Nucleation of superconductivity in a film in a uniform magnetic field

The linearized Ginzburg–Landau operator H = −∂²/∂x² + (−i∂/∂y − A(x))² + V(x) acts in the continuum strip, with ∂ψ/∂x = 0 at x = 0 and ∂ψ/∂x = 0 at x = 4. The field B = A′ is 1 for 0 < x < 1, 1 for 1 < x < 2.5 and 1 for 2.5 < x < 4, and A(0) = 0. V is −0.5 for 0 < x < 1 and −0.5 for 2.5 < x < 4, and otherwise 0. Enclose E, the bottom of the spectrum.

Bounds are rounded outwards (lower ones down, upper ones up), and the least values of G and the parabolas' minima are rounded down. Gaps come from the printed numbers.

Here A = x, x and x in turn. For ψ = e^(iky)f(x), the potential for f is (A − k)² + V, with lowest level E(k).

From above, take f = −57 + 44x − 4x² on 1.5 < x < 4, and 0 elsewhere.
x | ∫f² | ∫f′² | ∫Af² | ∫A²f²
1.5 to 2.5 | 4208/15 | 2368/3 | 9424/15 | 148892/105
2.5 to 4 | 28653/10 | 504 | 389661/40 | 9405663/280
The best k is ⟨A⟩ ≈ 3.29636, with energy 0.4111 + 11.1289 − 10.8660 − 0.4554 (the last from V), so E ≤ 0.219.

At k = 3.3, for any continuous F, expanding ∫(f′ + Ff)² ≥ 0 bounds E(k) by the least of G = F′ − F² + (A − 3.3)² + V.
x | F | G | least
0 to 0.25 | −6.28x | 4.11 − 6.6x − 38.4384x² | 0.057
0.25 to 0.5 | −0.95 − 2.48x | 7.0075 − 11.312x − 5.1504x² | 0.063
0.5 to 0.75 | −1.91 − 0.56x | 6.1819 − 8.7392x + 0.6864x² | 0.013
0.75 to 1 | −2.57 + 0.32x | 4.1051 − 4.9552x + 0.8976x² | 0.047
1 to 1.25 | −2.69 + 0.44x | 4.0939 − 4.2328x + 0.8064x² | 0.062
1.25 to 1.5 | −2.99 + 0.68x | 2.6299 − 2.5336x + 0.5376x² | 0.039
1.5 to 1.75 | −3.17 + 0.8x | 1.6411 − 1.528x + 0.36x² | 0.069
1.75 to 2 | −3.17 + 0.8x | 1.6411 − 1.528x + 0.36x² | 0.025
2 to 2.25 | −3.17 + 0.8x | 1.6411 − 1.528x + 0.36x² | 0.019
2.25 to 2.5 | −3.17 + 0.8x | 1.6411 − 1.528x + 0.36x² | 0.025
2.5 to 2.75 | −4.27 + 1.24x | −6.6029 + 3.9896x − 0.5376x² | 0.011
2.75 to 3 | −3.5 + 0.96x | −0.9 + 0.12x + 0.0784x² | 0.022
3 to 3.25 | −3.02 + 0.8x | 2.0696 − 1.768x + 0.36x² | 0.005
3.25 to 3.5 | −2.63 + 0.68x | 4.1531 − 3.0232x + 0.5376x² | 0.006
3.5 to 3.75 | −2.21 + 0.56x | 6.0659 − 4.1248x + 0.6864x² | 0.037
3.75 to 4 | −1.31 + 0.32x | 8.9939 − 5.7616x + 0.8976x² | 0.010
The boundary terms have the right sign, as F(0) = 0 ≥ 0 and F(4) = −0.03 ≤ 0, so E(3.3) ≥ 0.005, against an uncertified estimate of 0.136.

A ranges from 0 to 4, and beyond those k the potential only rises. In between, E(k) − k² is a minimum of functions linear in k, so it's concave and lies above its chords. Fine step potentials bound E(k) at each node:
k | E(k) ≥ | parabola below E back to the last node (rounded) | its minimum
0 | 0.573 | – | –
1 | 0.291 | k² − 1.2820k + 0.5730 | 0.162 at 0.64
2 | 0.712 | k² − 2.5790k + 1.8700 | 0.207 at 1.29
2.8 | 0.280 | k² − 5.3400k + 7.3920 | 0.263 at 2.67
3 | 0.190 | k² − 6.2500k + 9.9400 | 0.190 at 3
3.24 | 0.137 | k² − 6.46083k + 10.57250 | 0.136 at 3.23
3.3 | 0.136 | k² − 6.5567k + 10.8830 | 0.135 at 3.278
3.4 | 0.144 | k² − 6.6200k + 11.0920 | 0.135 at 3.31
4 | 0.515 | k² − 6.7817k + 11.6417 | 0.144 at 3.4
The weakest stretch, 3.24 to 3.3, gives E ≥ 0.135.

Finite elements at k = 3.29 give E ≤ 0.136298. Adding nodes where the bound is weakest, with each E(k) bounded to five places:
nodes | weakest k | lower | gap/max abs(B) | seconds
2 | 2.01 | −3.5 | 3.6 | 0.07
4 | 0.97 | −0.36 | 0.50 | 0.1
7 | 3.24 | 0.1326 | 0.0037 | 0.2
10 | 3.29 | 0.136210 | 8.8e-5 | 0.3
With 10 nodes, the parabolas stay above the unrounded upper bound outside [3.28, 3.4], so any minimizing k lies there.

At k = 3.29, ⟨x⟩ ≈ 3.29, ⟨(A − k)²⟩ ≈ 0.257 and E″ ≈ 1.4, and the regions hold 2.3e-4, 0.07987 and 0.91990 of the state (uncertified). The commutator bound H ≥ B + V ≥ 0.5 is false here, as it omits a boundary term.